Casimir inequalities for the spin-½ Heisenberg ladder with decorated rungs

Each cell n ∈ ℤ has spins aₙ, bₙ and cₙ of length ½ (ħ = 1), and

H = Σₙ [aₙ·aₙ₊₁ + cₙ·cₙ₊₁ + aₙ·bₙ + bₙ·cₙ].

Bound the ground-state energy per cell, e, in exact rationals by adding angular momenta.

Bounds and percentage ranges are rounded outwards (lower ends down, upper ends up), but a fraction's decimal after ≈ is rounded to the nearest. The gap and percentages come from the printed bounds.

Averaged over n, let x = ⟨aₙ·aₙ₊₁ + cₙ·cₙ₊₁⟩/2 and y = ⟨aₙ·bₙ + bₙ·cₙ⟩/2, so that e = 2x + 2y. A block here is two groups of spins, with one coupling inside each and one between them. The pairs in a group of total length A add up to [A(A + 1) − Σs(s + 1)]/2, and groups of lengths A ≥ B have a scalar product in [−B(A + 1), AB]. A block's lowest level, averaged over its images under the lattice's symmetries, is a linear inequality on the means, and a linear program combines these.

Single bonds give x ≥ −3/4 and y ≥ −3/4, so e ≥ −3/2 − 3/2 = −3.

Blocks of three spins:
- a₁·(b₁ + a₂) ≥ −½×(1 + 1), so x + y ≥ −1 (the last optimum had −3/2).
Then e = 2(x + y) ≥ −2. An optimal point is x = −1/2, y = −1/2.

Blocks of up to four spins:
- a₂·(a₁ + b₂ + a₃) ≥ −½×(3/2 + 1), so 2x + y ≥ −5/4 (was −3/2).
- b₁·(a₁ + c₁) ≥ −½×(1 + 1), so y ≥ −1/2.
Then e = (2x + y) + y ≥ −5/4 − 1/2 = −7/4 = −1.75. An optimal point is x = −3/8, y = −1/2. Such blocks of five or six gain nothing in x and y alone.

All two-group blocks of up to six among seven consecutive spins (ordered a₁, b₁, c₁, a₂, …), with 10 unknowns, stay at −7/4.

From above, take products of blocks in which two groups at full length are coupled to their least total spin. The projection theorem gives the moments, and a bond between blocks has their product. Periods of 1, 2 and 3 cells were searched.
- Single spins, repeated every two cells: point a₁, c₁, b₂ up and b₁, a₂, c₂ down. Then x = −1/4 and y = −1/4, so e ≤ −1.
- Pairs, repeated every two cells: couple a₁ with a₂ to a singlet, so that ⟨a₁·a₂⟩ = −3/4; likewise b₁ with c₁; likewise b₂ with c₂. Then x = (−3/4 + 3×0)/4 = −3/16 and y = (2×0 − 2×3/4)/4 = −3/8, so e ≤ −9/8 = −1.125.
- Up to five spins, repeated every two cells: couple a₁ + c₁ (spin 1) with b₁ to total spin ½, pointing up, so that, for example, ⟨a₁·b₁⟩ = −1/2, ⟨aᶻ₁⟩ = 1/3 and ⟨bᶻ₁⟩ = −1/6; likewise a₂ + c₂ with b₂, pointing down. Then x = −1/9 and y = −1/2, so e ≤ −11/9 ≈ −1.2222.

Numerically, weighted clusters of 13 spins certify e ≥ −1.583 (0.6 s for the best cluster tried), and a matrix-product state of bond dimension 32 certifies e ≤ −1.537 (1 s). The gap between the rational bounds −7/4 and −11/9 is 0.528, about 34% of |e| ≈ 1.537. By the numerical bounds, the rational lower bound's own error is 31 to 41% of that gap.

The matrix-product state has x = −0.327 and y = −0.442 (uncertified). Its excess over −7/4 is the sum of each inequality's slack times its multiplier:

inequality | slack | multiplier | product
2x + y ≥ −5/4 | 0.154 | 1 | 0.154
y ≥ −1/2 | 0.058 | 1 | 0.058

These products, from the rounded means, add up to 0.212.

With coupling J on the y bonds, e = 2x + 2Jy. Other blocks then matter too:
- a₂·(a₁ + a₃) ≥ −½×(1 + 1), so x ≥ −1/2.

J | optimal x, y | e ≥
0 to 1/2 | −1/2, −1/4 | −1 − (1/2)J
1/2 to 4 | −3/8, −1/2 | −3/4 − J